A Landau-level droplet of eight bosons at L = 46 with Coulomb repulsion: bounds from smaller clusters

Eight bosons in the plane are restricted to one Landau level, with orbitals of angular momentum 0, 1, 2, … and total angular momentum L = 46, which leaves 19,805 states. A pair of relative angular momentum m (even) has the energy V_m = (2m − 1)!!/(2m)!!, which is 1/r in the lowest level, scaled. Bound the least interaction energy E.

Bounds are rounded outwards (lower ones down, upper ones up), the certificate's constant down, and the first term of each S(x) up. Gaps come from the printed numbers.

The energy is Σ V_m n_m, where n_m ≥ 0 is the mean number of pairs with that m, so conditions on the n_m bound it from below. The m of the 28 pairs sum to 8/2 times the part of L that isn't in the centre of mass, so Σ m n_m ≤ 8·46/2 = 184, a mean m ≤ 46/7. The optimum, on the convex hull of V_m, is n₆ = 20 and n₈ = 8, with V₆ = 231/1024 and V₈ ≈ 0.1964, so E ≥ 20·(231/1024) + 8·0.1964 → 6.08.

The guiding-centre structure factor at wave number √x is a mean square. Averaged over directions, that says S(x) = 4 exp(x/2) + Σ n_m L_m(x) ≥ 0, with Laguerre's L_m. With the first term rounded up, that optimum has S(0.5) ≈ 5.14 + 20·(−0.504) + 8·(−0.498) ≈ −8.9. Imposing it at 19 points up to x = 5 gives 7.14, at n₂ ≈ 6.93, n₄ ≈ 10.15, n₁₀ ≈ 0.756 and n₁₂ ≈ 10.16 (rounded afterwards). The rounded certificate is V_m ≥ 0.4062 − 0.0171 m + 0.176 L_m(0.5) + 0.0218 L_m(1.5) for m = 0, 2, …, 46, so E ≥ 28·0.4062 − 0.0171·184 − 0.176·5.14 − 0.0218·8.47 ≥ 7.13. The unrounded certificate, which isn't printed, proves the stronger 7.14.

Clusters give another bound. Let e_k(M) be the least energy of k particles with angular momentum M. Any k of the eight have the same energy per pair as the whole, and a mean internal M ≤ 46(k − 1)/7, so the lower convex hull of e_k over all M ≤ 46 bounds that energy. Only M near the mean are listed, but the hull also takes in the others, bounded by diagonalization or by the hull for k − 1.
k = 3, mean M ≤ 92/7: for M = 9 to 18, e₃ ≥ 0.8102, 0.8102, 0.7854, 0.6984, 0.6984, 0.6811, 0.6234, 0.6234, 0.6119, 0.5682. The hull rests on M = 12 and 15, so E ≥ (28/3)·[(13/21)·0.6984 + (8/21)·0.6234] ≥ 6.25.
k = 4, mean M ≤ 138/7: for M = 15 to 24, e₄ ≥ 1.672, 1.569, 1.569, 1.5241, 1.4919, 1.3977, 1.3977, 1.3721, 1.348, 1.2702. The hull rests on M = 16 and 20, so E ≥ (28/6)·[(1/14)·1.569 + (13/14)·1.3977] ≥ 6.57.

From above, the best single configuration, in the orbitals 0² 5⁴ 13² (exponents are occupations), has n₀, n₂, …, n₁₄ ≈ 3.66, 7.79, 4.58, 2.51, 3.11, 2.78, 0.14, 0.66 and, from all its unrounded n_m, E ≤ 10.00. Diagonalization gives 1.16, 7.80, 4.76, 3.56, 3.04, 2.49, 1.79, 1.21 and E ≤ 7.99.
bound | largest matrix | E ≥ | gap/7.99 | time
pairs | 1 | 6.08 | 24% | –
pairs and S(x) | 1 | 7.14 | 11% | 20 ms
k = 3 | 37 | 6.25 | 22% | 10 ms
k = 4 | 225 | 6.57 | 18% | 40 ms

For L = 43 to 48, the best of these methods, rerun at each L, put E in [7.37, 8.15], [7.29, 8.10], [7.21, 8.06], [7.14, 7.99], [7.07, 7.89], [7.00, 7.53].